Delsarte–Yudin bounds for 14 axes on ℝP² with the Gaussian core exp(−10r²)

N = 14 undirected axes in ℝ³ act as classical particles. Two at an angle θ have the distance r = sin θ. The energy E sums exp(−10r²) over all 91 pairs, and E₀ is its minimum.

Bounds are rounded outwards (lower ones down, upper ones up). Gaps come from the printed bounds.

With t = cos²θ, a pair has f(t) = exp(10t − 10). The zonal polynomials of ℝP² are P₁ = (3t − 1)/2, P₂ = (35t² − 30t + 3)/8, P₃ = (231t³ − 315t² + 105t − 5)/16, P₄ = (6435t⁴ − 12012t³ + 6930t² − 1260t + 35)/128, … By the addition theorem, each structure factor S_k = 1 + (1/7) Σ_pairs P_k(t) is a sum of squares. For h = Σ c_k P_k,
E = 98 c₀ − 7 h(1) + Σ_pairs (f − h) + 7 Σ_(k≥1) c_k S_k,
so E₀ ≥ 98 c₀ − 7 h(1) if h ≤ f and c₁, c₂, … ≥ 0.

Where should h touch f? The uniform moments are ⟨t^j⟩ = 1/3, 1/5, 1/7, 1/9, … If S₁ to S_m vanished, a particle's 13 partners would have Σ t^j = 14⟨t^j⟩ − 1 = 11/3, 9/5, 1, 5/9, … up to j = m. Rule m, the Gauss or Radau quadrature for these sums, puts w partners at each root t of a polynomial. As f's derivatives are nonnegative, its Hermite interpolant there is an h ≤ f. Each has c_k ≥ 0, and proves E₀ ≥ 7 Σ w f. The last column is the rule's own 1 + Σ w P_(m+1)(t), which no real configuration can make negative. All entries are calculated from the unrounded t and w.
m | polynomial | t (w) | f(t) | lower bound | S_(m+1)
1 | 39t − 11 | 11/39 (13) | 0.0007621 | 0.069 | −3.4
2 | t(55t − 27) | 0 (5.53), 0.491 (7.47) | 4.540×10⁻⁵, 0.006152 | 0.323 | −1.7
3 | 70t² − 45t + 3 | 0.076 (7.54), 0.567 (5.46) | 9.664×10⁻⁵, 0.01321 | 0.5098 | 0.51
At m = 4, the rule has a root outside (0, 1). Rule 3 has S₅ = 4.3, S₆ = −1.1, S₇ = 0.62, S₈ = 0.90, S₉ = 1.6.

For an explicit h of degree 3, round the nodes to 0.1, 0.1, 0.55, 0.55 (doubled where h is tangent). Calculated unrounded and shown to 6 decimals, f's divided differences are
order 0: 0.000123, 0.000123, 0.011109, 0.011109
order 1: 0.001234, 0.024412, 0.11109
order 2: 0.051507, 0.192617
order 3: 0.313576
h = 0.000123 + 0.001234(t − 0.1) + 0.051507(t − 0.1)² + 0.313576(t − 0.1)²(t − 0.55)
= −0.00121 + 0.028562t − 0.183675t² + 0.313576t³
= 0.016373 + 0.063406 P₁ + 0.055755 P₂ + 0.02172 P₃.
Here f − h = (t − 0.1)²(t − 0.55)² f⁽⁴⁾(ξ)/24 ≥ 0, h(1) = 0.157254 and E₀ ≥ 0.503.

Rule 3 violates S₆ ≥ 0. Linear programs go further, with h ≤ f proved in interval arithmetic.
degree | k > 3 held at S_k ≈ 0 | nearest shells t (w) with w ≥ 0.01, uncertified | lower bound | next S_k ≤ −0.002 (k ≤ 16) | seconds
6 | 6 | 0 (1.38), 0.1 (6.31), 0.572 (5.31) | 0.5205 | S₇ = −0.59 | 0.06
7 | 6, 7 | 0.042 (4.59), 0.151 (3.22), 0.575 (5.19) | 0.5267 | S₁₅ = −0.51 | 0.05
15 | 6, 7, 15 | 0.076 (2), 0.161 (2.59), 0.575 (5.19) | 0.5269 | – | 0.09

The best of 1000 numerical descents has, numerically, the point group C2h, 8 kinds of site and the Delaunay coordinations 5 (×6), 6 (×8), with t from 1×10⁻⁵ to 0.632. Its verified energy gives 0.5269 ≤ E₀ ≤ 0.5777. Relative to the upper bound, the gap is 88% at degree 1, 44% at 2, 12% at 3, 9.9% at 6, 8.8% at 7 and 8.8% at 15.

Of the remaining gap of 0.0508, Σ (f − h) supplies 46.1% (all shares are uncertified, and from unrounded values). Here the trial's pairs are assigned to the relaxed optimum's nearest shell in t:
r | partners, relaxed | partners, trial | share of gap
0.652 | 5.19 | 5.29 | 44.1%
0.916 | 2.59 | 2 | 1.2%
0.961 | 2.00 | 3 | under 0.1%
0.982 | 3.22 | 2.71 | 0.8%
The S_k supply 53.9%, with 8.4% from those that the next table leaves out. Forbidding P_k at degree 15 adds the last column to the relative gap. A 0 means zero within the solvers' tolerance.
k | c_k | relaxed S_k | trial S_k | share of gap | loss
1 | 0.0644 | 0 | 0.011 | 9.7% | 90%
2 | 0.0569 | 0 | 0.0065 | 5.1% | 72%
3 | 0.0215 | 0 | 0.044 | 13.0% | 31%
4 | 0 | 0.75 | 0.89 | 0% | 0
5 | 0 | 3.5 | 3.0 | 0% | 0
6 | 0.00341 | 0 | 0.38 | 17.7% | 1.5%

No slack term can exceed the gap, so a ground state has every r ≥ 0.46 (by interval bounds on the last f − h; the trial's least is 0.606) and S₁ ≤ 0.0508/(7c₁) ≤ 0.12.